The mean square charge of Ga in GaP from density matrices under an energy cap

GaP has a bond of 2.10 Å, with z pointing from Ga to P. Ĥ is the Coulomb Hamiltonian of 8 electrons (38 more are frozen) in 8 orbitals: 10σ² 11σ² 5π⁴ of Hartree–Fock (RHF) in cc-pVTZ, and the 4 virtual combinations closest to the STO-3G space. Its rounded integrals define a finite-basis problem, not the continuum one. Energies are in mEh, with totals counted from E(RHF) = −2263.924 Eh. The Fock levels are 10σ −740 (72% on P), 11σ −425 (66% on Ga), 5π −296 (75% on P), 12σ −25 (58% on Ga), 6π 142 (75% on Ga) and 13σ 443. Percentages are uncertified weights of orbitals on atoms and, below, of vectors in excitations i → a of the RHF determinant (only the largest are listed).

ψ is the lowest of 492 ¹A₁ states (in C₂v), and A is the mean square charge of Ga, (n − 3)², where n counts the electrons in its valence atomic orbitals. Operators are projected on these states. Atomic orbitals are the valence STO-3G functions, projected on the active orbitals and Löwdin-orthogonalized. Enclose ⟨A⟩ in ψ by semidefinite programs over the 352 elements of the one- and two-electron density matrices, given the electron number N, the spin S and an upper bound U on the energy. Bounds are rounded outwards. Widths are taken from the printed bounds; other table entries, intermediate steps and diagnostics use unrounded values.

On the ¹A₁ states, verified factorizations give A₋ = 0 ≤ A ≤ A₊ = 25. Every state has ⟨O†O⟩ ≥ 0 for O ~ aa (D), a†a† (Q) and a†a (G), and ⟨O†O + OO†⟩ ≥ 0 for aaa (T1) and a†aa (T2). For O ~ a†a that keep its spin and spatial symmetry, the eigenstate ψ also obeys 8 Brillouin equations ⟨[Ĥ, O]⟩ = 0 (B) and, being the lowest, stability, ⟨[O†, [Ĥ, O]]⟩ ≥ 0 (St). So ⟨A⟩ lies between the extremes of A over all density matrices that pass these tests and have ⟨Ĥ⟩ ≤ U; no gap is needed. With U = −89.83, from full CI, verified dual solutions give these intervals, whose widths are in units of 0.504, the distance from RHF's 1.205 to the uncertified true 0.701:
conditions | largest block | seconds | energy ≥ | ⟨A⟩ | width
D and occupations ≤ 2 | 16 | 0.34 | −1918 | [−11.1, 10.7] | 43
DQ | 16 | 0.43 | −952 | [−11.1, 1.8] | 26
DQG | 24 | 1.1 | −115 | [0.34, 0.99] | 1.3
DQG + B | 24 | 1.1 | −115 | [0.36, 0.95] | 1.2
DQG + T1 + T2 | 160 | 31 | −91.3 | [0.61, 0.77] | 0.32
DQG + T1 + T2 + B | 160 | 28 | −91.3 | [0.61, 0.77] | 0.32

B removes 9.2% of the DQG width. It cannot raise the energy bound, since the relaxed set is closed under orbital rotations. T1 and T2 take the distance from that bound to U from 25.17 to 1.47, for which a square-root law predicts a width of 0.65×√(1.47/25.17) ≈ 0.16; it is 0.16. Keeping occupations between 0 and 2, DQG + B gives [0.28, 1.05] without D, [0.27, 1.09] without Q and [−11.1, 1.8] without G.

On states of this N and S, with the squares O†O sorted by O's spin, the DQG certificates read, with rounded multipliers, A − 0.34 ⪰ 0.00400(U − Ĥ) + squares, whose mean in ψ includes 71% from singlet G, 11% from triplet G and 7.4% from singlet Q; and 0.99 − A ⪰ 0.0101(U − Ĥ) + squares, whose mean in ψ includes 53% from singlet G, 18% from triplet G and 17% from singlet D. DQG's extreme one-electron density matrices (uncertified) differ most in:
element | at the minimum | in ψ | at the maximum
12σ | 0.617 | 0.133 | 0.251
5π (one orbital) | 1.639 | 1.933 | 1.885
5π–6π | 0.016 | −0.082 | −0.131
11σ–13σ | 0.002 | 0.078 | 0.112
The minimum has |⟨[Ĥ, O]⟩| = 68 for the rotation of 10σ into 12σ, and a violated doublet T2 condition, led by a†(11σ) a(12σ) a(11σ). The maximum has |⟨[Ĥ, O]⟩| = 64 for the rotation of 5π into 6π, and a violated doublet T2 condition, led by a†(11σ) a(12σ) a(11σ).

Looser caps give these intervals, beside the extremes over genuine states under the same cap:
cap U | all ¹A₁ states (uncertified) | DQG | DQG + B | DQG + B + St
none | – | [A₋, A₊] | [A₋, 23.2] | [A₋, 6.9]
0 (RHF) | [0.3, 1.6] | [0.1, 1.8] | [0.2, 1.7] | [0.2, 1.6]
−80.0 (CISD) | [0.52, 0.93] | [0.30, 1.09] | [0.33, 1.04] | [0.33, 1.04]
−89.83 (full CI) | [0.695, 0.707] | [0.34, 0.99] | [0.36, 0.95] | [0.36, 0.95]

With no cap, B and St leave 28% of DQG's interval, and B alone 93%. The RHF value, 1.205, is first excluded by DQG, and DQG + T1 + T2 proves that correlation in this space lowers ⟨A⟩ by 0.43 to 0.60.